Testing a trial state with one node for a well with exponential walls

(a) A particle on the line has H = −d²/dx² + V with V = e^(−2x) + 9e^(2x) (ħ²/2m = 1). E₀ < E₁ < … are its levels. Put y = e^(−x) > 0, so that y′ = −y and V = y² + 9/y². The state ψ = (y − 2)φ with φ = y⁴ e^(−2y) has as many nodes as the eigenfunction of E₁, and mean energy C. Prove or refute the claim E₁ ≤ C.
(b) As in (a), with V = 2e^(−2x) + 9e^(2x) (which becomes 2y² + 9/y²), ψ = (y − 5/3)φ and φ = y⁵ e^(−3y).

Bounds are rounded outwards (lower ones down, upper ones up), and C is rounded towards E₁. Gaps and percentages come from the rounded numbers as printed.

(a) The variational principle covers the trial state only if it is orthogonal to the exact lowest state. Here ψ′/φ = 2y² − 9y + 8. Averaging over the normalized φ², ⟨yⁿ⁺¹⟩/⟨yⁿ⟩ = (n + 8)/4, so ⟨1/y²⟩ = 8/21, ⟨1/y⟩ = 4/7, ⟨y⟩ = 2, ⟨y²⟩ = 9/2, ⟨y³⟩ = 45/4 and ⟨y⁴⟩ = 495/16. Then
  norm = ⟨y² − 4y + 4⟩ = 9/2 − 8 + 4 = 1/2
  kinetic = ⟨4y⁴ − 36y³ + 113y² − 144y + 64⟩ = 495/4 − 405 + 1017/2 − 288 + 64 = 13/4
  potential = ⟨y⁴ − 4y³ + 4y² + 9 − 36/y + 36/y²⟩ = 495/16 − 45 + 18 + 9 − 144/7 + 96/7 = 681/112
so C = (13/4 + 681/112)/(1/2) = 1045/56 > 18.66.

Let ξ = P exp(−∫W dx) have one node. States that vanish at ξ's node form a subspace of codimension one, on which Barta's argument works on each side, so E₁ ≥ inf U with U = Hξ/ξ = V + W′ − W² + (2WP′ − P″)/P. W is chosen to cancel the pole, and primes mean d/dx. Take P = y − 7/4 and W = −y − 3/8 + 91/(32y). Then
  2WP′ − P″ = 2y² − y/4 − 91/16 = (2y + 13/4)(y − 7/4)
  V + W′ − W² = y/4 + 355/64 + 637/(128y) + 935/(1024y²)
  U = 9y/4 + 563/64 + 637/(128y) + 935/(1024y²)
  y²(U − 253/16) = 9y³/4 − 449y²/64 + 637y/128 + 935/1024 = (y − 13/8)²(9y/4 + 19/64) + 529/4096 ≥ 0
so E₁ ≥ 253/16 > 15.81.

A second Ritz value is always an upper bound. Take φ = y^(9/2) e^(−5y/2) and the orthogonal χ = (y − 9/5)φ. Matrix elements are taken as (g, Hh) = ∫(g′h′ + Vgh). Averaging over the normalized φ², ⟨yⁿ⁺¹⟩/⟨yⁿ⟩ = (n + 9)/5, so ⟨1/y²⟩ = 25/56, ⟨1/y⟩ = 5/8, ⟨y⟩ = 9/5, ⟨y²⟩ = 18/5, ⟨y³⟩ = 198/25 and ⟨y⁴⟩ = 2376/125. Then
  (φ, Hφ) = ⟨29y²/4 − 45y/2 + 81/4 + 9/y²⟩ = 261/10 − 81/2 + 81/4 + 225/56 = 2763/280
  (φ, Hχ) = ⟨29y³/4 − 761y²/20 + 261y/4 − 729/20 + 9/y − 81/(5y²)⟩ = 2871/50 − 6849/50 + 2349/20 − 729/20 + 45/8 − 405/56 = −117/700
  (χ, Hχ) = ⟨29y⁴/4 − 268y³/5 + 7187y²/50 − 162y + 7461/100 − 162/(5y) + 729/(25y²)⟩ = 17226/125 − 53064/125 + 64683/125 − 1458/5 + 7461/100 − 81/4 + 729/56 = 9153/1400
  ‖χ‖² = ⟨y² − 18y/5 + 81/25⟩ = 18/5 − 162/25 + 81/25 = 9/25
The Ritz values solve (E − 2763/280)(E − 1017/56) = 1521/19600, so E₀ ≤ 981/70 − √((1161/280)² + 1521/19600) < 9.86 and E₁ ≤ 981/70 + √((1161/280)² + 1521/19600) < 18.18. That is less than C, so the claim is true here.

So 15.81 ≤ E₁ ≤ 18.18, a gap of 30% of the spacing E₁ − E₀ (7.82). Numerically (uncertified) E₁ ≈ 17.520. On the same scale the lower bound misses it by 22%, and the upper by 8.4%.

(b) Here ψ′/φ = 3y² − 11y + 25/3. Averaging over the normalized φ², ⟨yⁿ⁺¹⟩/⟨yⁿ⟩ = (n + 10)/6, so ⟨1/y²⟩ = 1/2, ⟨1/y⟩ = 2/3, ⟨y⟩ = 5/3, ⟨y²⟩ = 55/18, ⟨y³⟩ = 55/9 and ⟨y⁴⟩ = 715/54. Then
  norm = ⟨y² − 10y/3 + 25/9⟩ = 55/18 − 50/9 + 25/9 = 5/18
  kinetic = ⟨9y⁴ − 66y³ + 171y² − 550y/3 + 625/9⟩ = 715/6 − 1210/3 + 1045/2 − 2750/9 + 625/9 = 20/9
  potential = ⟨2y⁴ − 20y³/3 + 50y²/9 + 9 − 30/y + 25/y²⟩ = 715/27 − 1100/27 + 1375/81 + 9 − 20 + 25/2 = 683/162
so C = (20/9 + 683/162)/(5/18) = 1043/45 > 23.17.

Take P = y − 3/2 and W = −7y/5 − 2/5 + 3/y. Then
  2WP′ − P″ = 14y²/5 − y/5 − 6 = (14y/5 + 4)(y − 3/2)
  V + W′ − W² = y²/25 + 7y/25 + 206/25 + 27/(5y)
  U = y²/25 + 77y/25 + 306/25 + 27/(5y)
  y(U − 102/5) = y³/25 + 77y²/25 − 204y/25 + 27/5 = (y − 3/2)²(y/25 + 47/40) + (81/40)(y − 7/6)² ≥ 0
so E₁ ≥ 102/5 = 20.4.

Take φ = y⁵ e^(−7y/2) and the orthogonal χ = (y − 10/7)φ. Averaging over the normalized φ², ⟨yⁿ⁺¹⟩/⟨yⁿ⟩ = (n + 10)/7, so ⟨1/y²⟩ = 49/72, ⟨1/y⟩ = 7/9, ⟨y⟩ = 10/7, ⟨y²⟩ = 110/49, ⟨y³⟩ = 1320/343 and ⟨y⁴⟩ = 17160/2401. Then
  (φ, Hφ) = ⟨57y²/4 − 35y + 25 + 9/y²⟩ = 3135/98 − 50 + 25 + 49/8 = 5141/392
  (φ, Hχ) = ⟨57y³/4 − 412y²/7 + 80y − 250/7 + 9/y − 90/(7y²)⟩ = 18810/343 − 45320/343 + 800/7 − 250/7 + 7 − 35/4 = −641/1372
  (χ, Hχ) = ⟨57y⁴/4 − 579y³/7 + 8579y²/49 − 1100y/7 + 2941/49 − 180/(7y) + 900/(49y²)⟩ = 244530/2401 − 764280/2401 + 943690/2401 − 11000/49 + 2941/49 − 20 + 25/2 = 22083/4802
  ‖χ‖² = ⟨y² − 20y/7 + 100/49⟩ = 110/49 − 200/49 + 100/49 = 10/49
The Ritz values solve (E − 5141/392)(E − 22083/980) = 410881/384160, so E₀ ≤ 69871/3920 − √((18461/3920)² + 410881/384160) < 13.01 and E₁ ≤ 69871/3920 + √((18461/3920)² + 410881/384160) < 22.65. That is less than C, so the claim is true here.

So 20.40 ≤ E₁ ≤ 22.65, a gap of 25% of the spacing E₁ − E₀ (9.15). Numerically (uncertified) E₁ ≈ 21.987. On the same scale the lower bound misses it by 17%, and the upper by 7.2%.